A ladder of bounds on the lowest ¹Σ⁺, ³Σ⁺ and ³Π levels of He₃⁴⁺ (line with spacings R and 2R, R = 1.25 bohr)

Two electrons move in the continuum around fixed nuclei: He(1), He(2) and He(3) lie on a line in that order, with spacings R and 2R, where R = 1.25. In atomic units Ĥ = h₁ + h₂ + 1/r₁₂, with h = −∇²/2 − 2/r_He(1) − 2/r_He(2) − 2/r_He(3). Energies omit the nuclear repulsion, 4/1.25 + 4/2.5 + 4/3.75 ≈ 5.867. The point group is C∞v, of whose rotations about the z axis only multiples of 45° are used to sort the states. In each of the sectors ¹Σ⁺ (totally symmetric), ³Σ⁺ and ³Π (transforming like x), the levels are E₀ ≤ E₁ ≤ …, with each multiplet counted once. Enclose E₀.

Bounds are rounded outwards (lower ones and ρ down, upper ones up). Percentage gaps come from the printed numbers.

The simplest bound unites the centres. With the hydrogen-like g_A = −∇²/2 − 6/r_A, h = (1/3)g_He(1) + (1/3)g_He(2) + (1/3)g_He(3), so dropping the repulsion and filling each g's shells gives at least −36 for singlets (1s²) and −22.5 for triplets (1s 2s). The states of h below −1.16 are counted by the eigenvalues above 1 of its Birman–Schwinger kernel. Expanding that in 1518 Sturmians, with a bound on the rest, shows that eigenvalue number 18 is at most 0.973, so there are only 17: 7×σ + 4×π + δ. Gaussian orbitals |i⟩ approximate those, and 5×σ + 3×π + δ more allow for correlation. Bounds on their residuals prove h ≥ Σ eᵢ|i⟩⟨i| − 1.16(1 − P), where P projects on all 30. These are the main ones used below, with their radius about the centre of charge, their mean inverse distance from each kind of centre (which shows where they sit) and their e:

orbital | √⟨r²⟩ | ⟨1/r_He(1)⟩ | ⟨1/r_He(2)⟩ | ⟨1/r_He(3)⟩ | e
1σ | 1.25 | 1.36 | 1.67 | 0.34 | −4.648
2σ | 1.69 | 1.24 | 1.04 | 0.72 | −3.500
3σ | 2.05 | 0.63 | 0.70 | 1.60 | −3.300
1π | 1.82 | 0.65 | 0.75 | 0.35 | −2.272
4σ | 2.1 | 0.49 | 0.74 | 0.57 | −2.009
2π | 2.5 | 0.43 | 0.46 | 0.52 | −1.716
3π | 3.2 | 0.42 | 0.46 | 0.35 | −1.313
4π | 3.4 | 0.37 | 0.37 | 0.35 | −1.196

¹Σ⁺ has 12·13/2 (σ⊗σ) + 7·8/2 (π⊗π) + 2·3/2 (δ⊗δ) = 109 configurations. ³Σ⁺ has 12·11/2 (σ⊗σ) + 7·6/2 (π⊗π) + 2·1/2 (δ⊗δ) = 88 configurations. ³Π has 12·7 (σ⊗π) + 7·2 (π⊗δ) = 98 configurations. Without repulsion a configuration has its bare energy, the sum of its e. A state with an electron outside P is only known to lie above −4.648 − 1.16 = −5.808, a ceiling on every bound from these orbitals. Bazley's projection restores part of the repulsion: by Cauchy–Schwarz, 1/r₁₂ is at least the operator that is (Q r₁₂ Q)⁻¹ on a set Q of configurations and 0 elsewhere, so that replacement lowers every level.

Alone in Q, a configuration is lifted by 1/⟨r₁₂⟩, which is less than its true ⟨1/r₁₂⟩, while the others stay at their bare energies. The lowest few are:

sector | configuration | bare | ⟨r₁₂⟩ | bare + 1/⟨r₁₂⟩ | ⟨1/r₁₂⟩
¹Σ⁺ | (1σ)² | −4.648 − 4.648 = −9.296 | 1.121 | −8.40 | 1.18
¹Σ⁺ | 1σ 2σ | −4.648 − 3.500 = −8.148 | 1.499 | −7.48 | 1.07
¹Σ⁺ | 1σ 3σ | −4.648 − 3.300 = −7.948 | 2.529 | −7.55 | 0.636
¹Σ⁺ | (2σ)² | −3.500 − 3.500 = −7.000 | 2.048 | −6.51 | 0.772
³Σ⁺ | 1σ 2σ | −4.648 − 3.500 = −8.148 | 1.961 | −7.64 | 0.620
³Σ⁺ | 1σ 3σ | −4.648 − 3.300 = −7.948 | 2.654 | −7.57 | 0.454
³Σ⁺ | 2σ 3σ | −3.500 − 3.300 = −6.800 | 3.207 | −6.49 | 0.354
³Σ⁺ | 1σ 4σ | −4.648 − 2.009 = −6.657 | 2.309 | −6.22 | 0.511
³Π | 1σ 1π | −4.648 − 2.272 = −6.920 | 1.871 | −6.39 | 0.629
³Π | 1σ 2π | −4.648 − 1.716 = −6.364 | 2.780 | −6.00 | 0.427
³Π | 1σ 3π | −4.648 − 1.313 = −5.961 | 3.026 | −5.63 | 0.417
³Π | 1σ 4π | −4.648 − 1.196 = −5.844 | 3.390 | −5.55 | 0.352

With Q made of all configurations of the lowest orbitals (19 s in all), each sector's first two levels are bounded as follows:

orbitals | size of Q in ¹Σ⁺ | E₀ ≥ | E₁ ≥ | size of Q in ³Σ⁺ | E₀ ≥ | E₁ ≥ | size of Q in ³Π | E₀ ≥ | E₁ ≥
1 | 1 | −8.404 | −8.148 | 0 | −8.148 | −7.948 | 0 | −6.920 | −6.364
2 | 3 | −8.389 | −7.948 | 1 | −7.948 | −7.638 | 0 | −6.920 | −6.364
3 | 6 | −8.370 | −7.668 | 3 | −7.693 | −7.436 | 0 | −6.920 | −6.364
5 | 7 | −8.363 | −7.668 | 3 | −7.693 | −7.436 | 3 | −6.385 | −6.364
8 | 13 | −8.341 | −7.664 | 7 | −7.690 | −7.424 | 8 | −6.376 | −5.990
12 | 25 | −8.336 | −7.660 | 16 | −7.686 | −7.415 | 14 | −6.374 | −5.989
17 | 39 | −8.333 | −7.660 | 27 | −7.686 | −7.412 | 32 | −6.362 | −5.984
23 | 63 | −8.309 | −7.657 | 47 | −7.684 | −7.404 | 55 | −6.356 | −5.974
30 | 109 | −8.277 | −7.655 | 88 | −7.681 | −7.382 | 98 | −6.341 | −5.969

For a normalized ψ of K symmetrized correlated Gaussians, λ = ⟨Ĥ⟩ is an upper bound and r = (Ĥ − λ)ψ is the residual. If λ < ρ ≤ E₁, then (Ĥ − E₀)(Ĥ − ρ) ≥ 0, which gives Temple's E₀ ≥ λ − ‖r‖²/(ρ − λ). Even with half its kinetic energy, h is certified to stay above −7.3. So with T the electrons' kinetic energy and any s > 0, Ĥ + c ≥ (T + s)/2 for c = 14.6 + s/2. Dividing the product by Ĥ + c discounts the residual's short wavelengths, and gives the weighted bound E₀ ≥ λ − μ(ρ + c)/(ρ − λ) for a certified μ ≥ 2⟨r|(T + s)⁻¹|r⟩. Both norms are rounded up far enough to cover the rounding of λ.

¹Σ⁺ has ρ = −7.655, s = 2 and c = 15.6:

K | λ | ‖r‖² | μ | Temple's bound | weighted bound | seconds
4 | −8.103 | 8.47 | 0.229 | −27.1 | −12.165 | 0.3
8 | −8.179 | 6.10 | 0.0872 | −19.9 | −9.502 | 0.6
16 | −8.209 | 3.50 | 0.0222 | −14.53 | −8.528 | 1.2
32 | −8.2176 | 2.28 | 0.00591 | −12.28 | −8.3011 | 2.7
64 | −8.2198 | 0.905 | 0.000777 | −9.83 | −8.2308 | 5.7
128 | −8.220128 | 0.362 | 6.94×10⁻⁵ | −8.861 | −8.221104 | 16
256 | −8.2201505 | 0.138 | 6.08×10⁻⁶ | −8.465 | −8.2202360 | 50

In the last row ρ − λ = 0.5651505, so the weighted bound subtracts 6.08×10⁻⁶·7.945/0.5651505 ≤ 0.0000855.

³Σ⁺ has ρ = −7.382, s = 2 and c = 15.6:

K | λ | ‖r‖² | μ | Temple's bound | weighted bound | seconds
4 | −7.492 | 9.62 | 0.312 | −95.0 | −30.802 | 0.2
8 | −7.600 | 6.93 | 0.108 | −39.4 | −11.672 | 0.5
16 | −7.653 | 4.60 | 0.0395 | −24.7 | −8.851 | 1.0
32 | −7.6716 | 2.83 | 0.00848 | −17.45 | −7.9123 | 2.2
64 | −7.6748 | 1.20 | 0.00111 | −11.78 | −7.7060 | 4.6
128 | −7.67521 | 0.456 | 9.69×10⁻⁵ | −9.24 | −7.67793 | 14
256 | −7.675246 | 0.206 | 1.06×10⁻⁵ | −8.378 | −7.675544 | 51

In the last row ρ − λ = 0.293246, so the weighted bound subtracts 1.06×10⁻⁵·8.218/0.293246 ≤ 0.000298.

³Π has ρ = −5.969, s = 5 and c = 17.1 (its Gaussians also reach ³Φ, which Bazley's bound puts above −5.808):

K | λ | ‖r‖² | μ | Temple's bound | weighted bound | seconds
4 | −6.228 | 4.62 | 0.113 | −24.1 | −11.085 | 0.4
8 | −6.294 | 3.26 | 0.0436 | −16.4 | −7.788 | 1.0
16 | −6.320 | 2.23 | 0.0159 | −12.68 | −6.825 | 2.2
32 | −6.327 | 1.25 | 0.00378 | −9.82 | −6.445 | 4.2
64 | −6.3295 | 0.642 | 0.000775 | −8.12 | −6.3535 | 9.3
128 | −6.32985 | 0.238 | 0.000136 | −6.990 | −6.33405 | 25
256 | −6.32990 | 0.125 | 3.75×10⁻⁵ | −6.677 | −6.33106 | 79

In the last row ρ − λ = 0.36090, so the weighted bound subtracts 3.75×10⁻⁵·11.131/0.36090 ≤ 0.00116.

Here are the lower bounds together. In brackets is each one's gap to the best upper bound, relative to the ionization energy (the ion's ground energy, from a separate trial function, less this level's upper bound: −4.645 + 8.220 = 3.575 for ¹Σ⁺, −4.645 + 7.675 = 3.030 for ³Σ⁺, −4.645 + 6.329 = 1.684 for ³Π).

method | ¹Σ⁺ | ³Σ⁺ | ³Π
united centres | −36 (777%) | −22.5 (489%) | −22.5 (960%)
bare | −9.296 (30%) | −8.148 (16%) | −6.920 (35%)
Bazley, one configuration | −8.404 (5.1%) | −7.948 (9.0%) | −6.386 (3.3%)
Bazley, 30 orbitals | −8.277 (1.6%) | −7.681 (0.19%) | −6.341 (0.66%)
Temple | −8.465 (6.8%) | −8.378 (23%) | −6.677 (21%)
weighted | −8.2202360 (0.0024%) | −7.675544 (0.0098%) | −6.33106 (0.069%)
E₀ ∈ | [−8.2202360, −8.2201505] | [−7.675544, −7.675246] | [−6.33106, −6.32990]

³Σ⁺ − ¹Σ⁺ is in [0.5446065, 0.5449900], and the first row whose bound on ³Σ⁺ proves that order is "bare". ³Π − ¹Σ⁺ is in [1.8890905, 1.8903360], and the first row whose bound on ³Π proves that order is "bare". Adding at least 5.866 for the centres puts ¹Σ⁺ above −2.355, at least 1.645 above separated ground-state He⁺ + He⁺ + He²⁺ (−2 − 2 = −4). Adding at least 5.866 for the centres puts ³Σ⁺ above −1.810, at least 2.190 above separated ground-state He⁺ + He⁺ + He²⁺. The lowest triplet is ³Σ⁺, as the same methods give ³Π ≥ −6.33106 and at least −5.808 in every other sector. The last trial functions have these means, which are not bounds (Σ runs over the electrons, and equivalent centres are averaged):

state | kinetic energy | r₁₂ | 1/r₁₂ | Σ1/r_He(1) | Σ1/r_He(2) | Σ1/r_He(3)
¹Σ⁺ | 3.747 | 1.33 | 0.966 | 2.691 | 3.074 | 0.702
³Σ⁺ | 4.021 | 2.98 | 0.373 | 1.833 | 2.061 | 2.142
³Π | 2.951 | 2.18 | 0.540 | 1.934 | 2.260 | 0.717